Which solvable potential comes closest to a sum of inverse powers?

In the continuum in three dimensions, H = −∇² + V(r) (ħ = 1, mass ½), with V(r) = −2/r − 3/r^(3/2). With n radial nodes, bound the levels (n = 1, ℓ = 2), (n = 2, ℓ = 1), (n = 0, ℓ = 4) and (n = 2, ℓ = 3) by pointwise comparison with solvable potentials. Errors, in brackets, are relative to the binding energy.

Bounds are rounded outwards (lower ones down, upper ones up); bounds on U − W may have an extra margin. Errors and the gap come from the printed numbers.

Let U be V plus the centrifugal term. If U − W ≥ c everywhere, min–max puts each level above c plus W's level, and U − W ≤ c puts it below. Each c is proved in interval arithmetic, for rounded parameters. Only some of the forms tried are listed. On each side the last is the best, leaving aside any that barely improves on a simpler one. Errors are measured from the middle of the node count's interval.

For n = 1, ℓ = 2, U = −2/r − 3/r^(3/2) + 6/r², and a validated node count gives −0.15881 < E < −0.15880.
- The Kratzer form, W = s(s − 1)/r² − b/r, has the level −b²/(2n + 2s)². With s = 2.28 and b = 2.73: W = 2.9184/r² − 2.73/r and U − W ≥ −0.0001, tightest at r ≈ 4.2 and ∞. Adding −(2.73/6.56)² ≈ −0.1732 gives E ≥ −0.174 (9.6%).
- The Eckart form, W = s(s − 1)α²/sinh²(αr) − bα coth(αr), has the level −b²/(2n + 2s)² − α²(n + s)² if b > 2α(n + s)². With α = 0.047, s = 2.57 and b = 3.29: W = 0.0089130941/sinh²(0.047r) − 0.15463 coth(0.047r) and U − W ≥ 0.08023, tightest at r ≈ 12. Adding −(3.29/7.14)² − 0.16779² ≈ −0.24048 gives E ≥ −0.1603 (0.94%).
- The oscillator form, W = s(s − 1)/r² + b²r², has the level b(4n + 2s + 1). With s = 3 and b = 0.0137: W = 6/r² + 0.00018769r² and U − W ≤ −0.2086, tightest at r ≈ 20. Adding 0.0137·11 ≈ 0.1507 gives E ≤ −0.057 (64%).
- Coulomb, with s = 3 and b = 3.49: W = 6/r² − 3.49/r and U − W ≤ 0.0545, tightest at r ≈ 9.1. Adding −(3.49/8)² ≈ −0.1903 gives E ≤ −0.135 (15%).
- From above, the search found no gain from moving s away from 3 in the Coulomb and oscillator forms.
The gap is 16%. This is how far the two best curves lie from U:
r | 2.2 | 7.5 | 11 | 15 | 20
probability inside r | 2% | 15% | 47% | 85% | 98%
Eckart, below | 0.0011 | 0.0016 | 0.0001 | 0.0007 | 0.0040
Coulomb, above | 0.2966 | 0.0019 | 0.0013 | 0.0068 | 0.0135

For n = 2, ℓ = 1, U = −2/r − 3/r^(3/2) + 2/r², and a validated node count gives −0.1909 < E < −0.1908.
- Kratzer, with s = 1.21 and b = 3.29: W = 0.2541/r² − 3.29/r and U − W ≥ 0, tightest at r ≈ 1.4 and ∞. Adding −(3.29/6.42)² ≈ −0.2626 gives E ≥ −0.263 (38%).
- Eckart, with α = 0.081, s = 1.51 and b = 3.97: W = 0.0050526261/sinh²(0.081r) − 0.32157 coth(0.081r) and U − W ≥ 0.1991, tightest at r ≈ 0.81 and 10. Adding −(3.97/7.02)² − 0.28431² ≈ −0.4007 gives E ≥ −0.202 (5.8%).
- Coulomb, with s = 2 and b = 3.49: W = 2/r² − 3.49/r and U − W ≤ 0.0545, tightest at r ≈ 9.1. Adding −(3.49/8)² ≈ −0.1903 gives E ≤ −0.135 (29%).

For n = 0, ℓ = 4, U = −2/r − 3/r^(3/2) + 20/r², and a validated node count gives −0.076198 < E < −0.076197.
- Kratzer, with s = 4.33 and b = 2.4: W = 14.4189/r² − 2.4/r and U − W ≥ −0.00023, tightest at r ≈ 14. Adding −(2.4/8.66)² ≈ −0.076805 gives E ≥ −0.07704 (1.1%).
- Eckart, with α = 0.015, s = 4.59 and b = 2.74: W = 0.0037075725/sinh²(0.015r) − 0.0411 coth(0.015r) and U − W ≥ 0.017526, tightest at r ≈ 24. Adding −(2.74/9.18)² − 0.06885² ≈ −0.093828 gives E ≥ −0.07631 (0.15%).
- Oscillator, with s = 5 and b = 0.0136: W = 20/r² + 0.00018496r² and U − W ≤ −0.20751, tightest at r ≈ 20. Adding 0.0136·11 ≈ 0.14960 gives E ≤ −0.0579 (24%).
- Coulomb, with s = 5 and b = 3.12: W = 20/r² − 3.12/r and U − W ≤ 0.02313, tightest at r ≈ 16. Adding −(3.12/10)² ≈ −0.09734 gives E ≤ −0.0742 (2.6%).

For n = 2, ℓ = 3, U = −2/r − 3/r^(3/2) + 12/r², and a validated node count gives −0.052168 < E < −0.052167.
- Kratzer, with s = 3.19 and b = 2.45: W = 6.9861/r² − 2.45/r and U − W ≥ 0, tightest at r ≈ 11 and ∞. Adding −(2.45/10.38)² ≈ −0.05571 gives E ≥ −0.0558 (7.0%).
- Eckart, with α = 0.014, s = 3.51 and b = 2.79: W = 0.0017267796/sinh²(0.014r) − 0.03906 coth(0.014r) and U − W ≥ 0.017515, tightest at r ≈ 35. Adding −(2.79/11.02)² − 0.07714² ≈ −0.070049 gives E ≥ −0.05254 (0.71%).
- Oscillator, with s = 4 and b = 0.00274: W = 12/r² + 0.0000075076r² and U − W ≤ −0.06641, tightest at r ≈ 56. Adding 0.00274·17 ≈ 0.04658 gives E ≤ −0.0198 (62%).
- Coulomb, with s = 4 and b = 2.9: W = 12/r² − 2.9/r and U − W ≤ 0.01201, tightest at r ≈ 25. Adding −(2.9/12)² ≈ −0.05840 gives E ≤ −0.0463 (11%).

By these comparisons, the step from (n = 2, ℓ = 1) up to (n = 1, ℓ = 2) is between −0.026 and 0.067, which leaves their order open.